Certified correlations of a spin-½ Heisenberg strip with five sites, one square and one pendant spin per cell

Each cell n ∈ ℤ has spins aₙ, bₙ, cₙ, dₙ and fₙ of length ½ (ħ = 1), and

H = Σₙ [aₙ·bₙ + aₙ·dₙ + bₙ·cₙ + cₙ·dₙ + dₙ·fₙ + dₙ·aₙ₊₁].

Bound the mean of O = bₙ·cₙ, averaged over n, in every ground state, and then other correlations.

Bounds, including those on probabilities, are rounded outwards (lower ones down, upper ones up). Widths and probabilities come from the printed bounds.

The spectrum of O runs from −0.75 to 0.25. A matrix-product state of bond dimension χ = 48 has energy at most U = −2.3363 per cell. A ground state of H is a trial state for H + tΣₙO, so if that operator's energy is at least L(t), then t⟨O⟩ ≥ L(t) − U.

For t = 2, that operator is the sum of the translates of

K = a₁·b₁ + a₁·d₁ + 3 b₁·c₁ + c₁·d₁ + d₁·f₁ + d₁·a₂.

The sectors of K begin at −3.232 for total spin 0, −3.682 for 1, −1.671 for 2 and 2 for 3. So ⟨O⟩ ≥ (−3.682 + 2.3363)/2 ≥ −0.673.

For t = −1, take

K = a₁·b₁ + a₁·d₁ + c₁·d₁ + d₁·f₁ + d₁·a₂.

The sectors of K begin at −1.616 for total spin 0, −2.097 for 1, −1.293 for 2 and 1.25 for 3. The lowest is a root of 64λ³ + 144λ² − 20λ − 85. So ⟨O⟩ ≤ (−2.097 + 2.3363)/(−1) ≤ −0.239.

Averaged over translations, any state's density matrix on the consecutive sites a₁, b₁, c₁, d₁, f₁, a₂, b₂, c₂, d₂, f₂, a₃ (written a₁…a₃) has equal marginals on its first and last six spins. Minimizing the energy over all such matrices, at round values of t picked with hindsight from the optimization below, gives:

t | L(t) | ⟨O⟩
−0.5 | −2.118 | ≤ −0.436
−0.2 | −2.2464 | ≤ −0.449
−0.1 | −2.2952 | ≤ −0.411
0.2 | −2.4550 | ≥ −0.594
0.5 | −2.631 | ≥ −0.590
1 | −2.947 | ≥ −0.611

With t optimized for each side, and shown rounded, the interval closes as follows. Each row rests on separate certificates, which are not printed. Widths are fractions of the operator's spectral range.

best cluster tried of each length, by L(0) | L(0) | best t (lower, upper) | ⟨O⟩ | width | time
a₁…a₂ | −2.430 | 1.39, −0.73 | −0.669 to −0.252 | 42% | 0.3 s
f₁…a₃ | −2.390 | 0.94, −0.579 | −0.644 to −0.337 | 31% | 0.07 s
d₁…a₃ | −2.383 | 0.88, −0.568 | −0.641 to −0.365 | 28% | 0.1 s
f₁…c₃ | −2.363 | 0.61, −0.412 | −0.624 to −0.407 | 22% | 0.3 s
f₁…d₃ | −2.360 | 0.58, −0.404 | −0.621 to −0.423 | 20% | 0.7 s
a₁…a₃ | −2.3463 | 0.34, −0.276 | −0.586 to −0.453 | 13% | 4 s

Without any U, a₁…a₃ allows −0.75 to 0.25; with U = −1.49999 (χ = 1), −0.75 to 0.208; with U = −2.191 (χ = 2), −0.716 to −0.220; with U = −2.3323 (χ = 4), −0.596 to −0.440.

The same method bounds other means. The last two columns, from the density matrix that gives L(0) and from the trial state, are uncertified.

operator | spectral range | proved on a₁…a₃ | width | at L(0) | trial state
aₙ·bₙ | 1 | −0.503 to −0.361 | 14% | −0.434 | −0.437
aₙ·dₙ | 1 | −0.411 to −0.282 | 13% | −0.347 | −0.345
bₙ·cₙ | 1 | −0.586 to −0.453 | 13% | −0.523 | −0.520
cₙ·dₙ | 1 | −0.417 to −0.283 | 13% | −0.351 | −0.353
dₙ·fₙ | 1 | −0.494 to −0.346 | 15% | −0.423 | −0.432
dₙ·aₙ₊₁ | 1 | −0.339 to −0.196 | 14% | −0.268 | −0.249
fₙ·aₙ₊₁ | 1 | 0.142 to 0.222 | 8.0% | 0.190 | 0.182
aₙ·cₙ | 1 | 0.223 to 0.249 | 2.6% | 0.240 | 0.239
bₙ·dₙ | 1 | 0.184 to 0.233 | 4.9% | 0.213 | 0.211

These averages over n have consequences, such as the following. The spins aₙ and bₙ are entangled for at least some n, as −0.361 < −0.25, the limit for separable states, and form a singlet with mean probability 61.1 to 75.3%. The spins aₙ and dₙ are entangled for at least some n, as −0.282 < −0.25, and form a singlet with mean probability 53.2 to 66.1%. The spins bₙ and cₙ are entangled for at least some n, as −0.453 < −0.25, and form a singlet with mean probability 70.3 to 83.6%. The spins cₙ and dₙ are entangled for at least some n, as −0.283 < −0.25, and form a singlet with mean probability 53.3 to 66.7%.